The first gap of a non-separable three-dimensional optical lattice, without searching the zone

An atom in the infinite continuum has H = −(∂x² + ∂y² + 0.75∂z²) + V, of period 2π in each coordinate, with

V = −1.5 C₁ − 2 C₂ − 2.5 C₃ + 2.5 C₄ − 1.5 C₅
C₁ = cos x
C₂ = cos y
C₃ = cos z
C₄ = cos y cos z
C₅ = cos x cos y cos z

All quantities are dimensionless, and Eₙ(k) is the nth Bloch level. Bound Δ = min E₂(k) − max E₁(k).

Bounds are rounded outwards (lower ones down, upper ones up). Percentages and bounds on Δ come from the printed numbers.

First compare with separable potentials. For factors in [−1, 1], a product falls short of 1 by at most the sum of their shortfalls, and is at most the mean of their squares. Both bounds are exact at the origin:

−1 + cos y + cos z ≤ C₄ ≤ 1/2 + (1/4) cos 2y + (1/4) cos 2z
−2 + cos x + cos y + cos z ≤ C₅ ≤ 1/2 + (1/6) cos 2x + (1/6) cos 2y + (1/6) cos 2z
V ≥ V₋ = −3.25 − 1.5 cos x − 0.25 cos 2x + 0.5 cos y − 0.25 cos 2y − 0.25 cos 2z
V ≤ V₊ = 4.25 − 3 cos x − 3.5 cos y + 0.625 cos 2y − 4 cos z + 0.625 cos 2z

Their bands are sums of one-dimensional bands, whose edges are periodic or antiperiodic levels. Leaving out the constants:

axis | V₋: band 1 starts above | V₋: band 2 starts above | V₊: band 1 ends below
x | −0.781 | 0.709 | −1.840
y | −0.141 | 0.487 | −1.997
z | −0.011 | 0.173 | −2.526

So E₁ ≤ 4.25 − 1.84 − 1.997 − 2.526 = −2.113 and, exciting along z, E₂ ≥ −3.25 − 0.781 − 0.141 + 0.173 = −3.999. These bounds overlap, so they don't decide whether there is a gap.

Next put walls at x, y, z = ±π. Every Bloch state is allowed by free (Neumann) walls, and every state within hard (Dirichlet) walls obeys any Bloch condition. So at all k, E₂ is at least the second free level N₂, and E₁ at most the first hard level D₁. The box's states separate by parity. Term by term V ≥ −(1.5×1 + 2×1 + 2.5×1 + 2.5×1 + 1.5×1) = −10, and subdividing the cell proves V ≥ v = −5.01.

The factor cosⁿ(x/2) vanishes on the walls, and has ⟨−∂x²⟩ = n²/(8n − 4) and ⟨cos hx⟩ = n!²/[(n − h)!(n + h)!]. The product with n = 3, 2 and 3 has kinetic energy 9/20 + 1/3 + 27/80, and ⟨C₁⟩ = 3/4, ⟨C₂⟩ = 2/3, ⟨C₃⟩ = 3/4, ⟨C₄⟩ = 1/2 and ⟨C₅⟩ = 3/8. So D₁ ≤ −2.525.

N₂ is the least of the second all-even free level and the other parities' lowest ones.

In large bases of sines and cosines, Ritz's method and a Schur complement, with V ≥ −5.01 on the omitted functions, give:

walls | first function | its energy | lowest level | second level
free | 1 | 0 | [−2.627, −2.626] | [−1.216, −1.215]
free | sin(z/2) | 1.4375 | [−1.366, −1.365] | –
free | sin(y/2) | 1.25 | [−1.77383, −1.77382] | –
free | sin(x/2) | 1 | [−1.098, −1.097] | –
free | sin(y/2) sin(z/2) | 3.3125 | [0.018, 0.019] | –
free | sin(x/2) sin(z/2) | 2.4375 | [−0.139, −0.138] | –
free | sin(x/2) sin(y/2) | 2.25 | [−0.858, −0.857] | –
free | sin(x/2) sin(y/2) sin(z/2) | 4.5 | [1.240, 1.241] | –
hard | cos(x/2) cos(y/2) cos(z/2) | −1.875 | [−2.57737, −2.57736] | –

So N₂ ≥ −1.77383, from the sin(y/2) level, D₁ ≤ −2.57736, and Δ ≥ 0.80353. Conversely, E₂ ≤ −1.77382 at k = (0, 1/2, 0) and E₁ ≥ −2.57737 at (1/2, 1/2, 1/2), so Δ ≤ 0.80355. Reflected in the walls, a box's states are Bloch states, and here the walls lose nothing within the precision. Smaller bases, with at least one function for each level, fall short of that upper bound on Δ as follows.

kinetic energy up to | free functions | N₂ ≥ | D₁ ≤ | Δ ≥ | relative shortfall | time
1 | 13 | −5.11 | −1.87 | −3.24 | 503% | 45 ms
2.5 | 36 | −3.43 | −2.13 | −1.30 | 262% | 95 ms
5 | 88 | −1.819 | −2.541 | 0.722 | 10% | 40 ms
10 | 213 | −1.7744 | −2.5761 | 0.8017 | 0.23% | 53 ms
20 | 548 | −1.77383 | −2.57736 | 0.80353 | 0.0025% | 93 ms

Moving one pair of walls to 0 and 2π gives N₂ ≥ −2.621 and D₁ ≤ −0.856 for x; N₂ ≥ −2.587 and D₁ ≤ −1.74 for y; N₂ ≥ −2.623 and D₁ ≤ −1.34 for z. Each of these fails to separate the bands.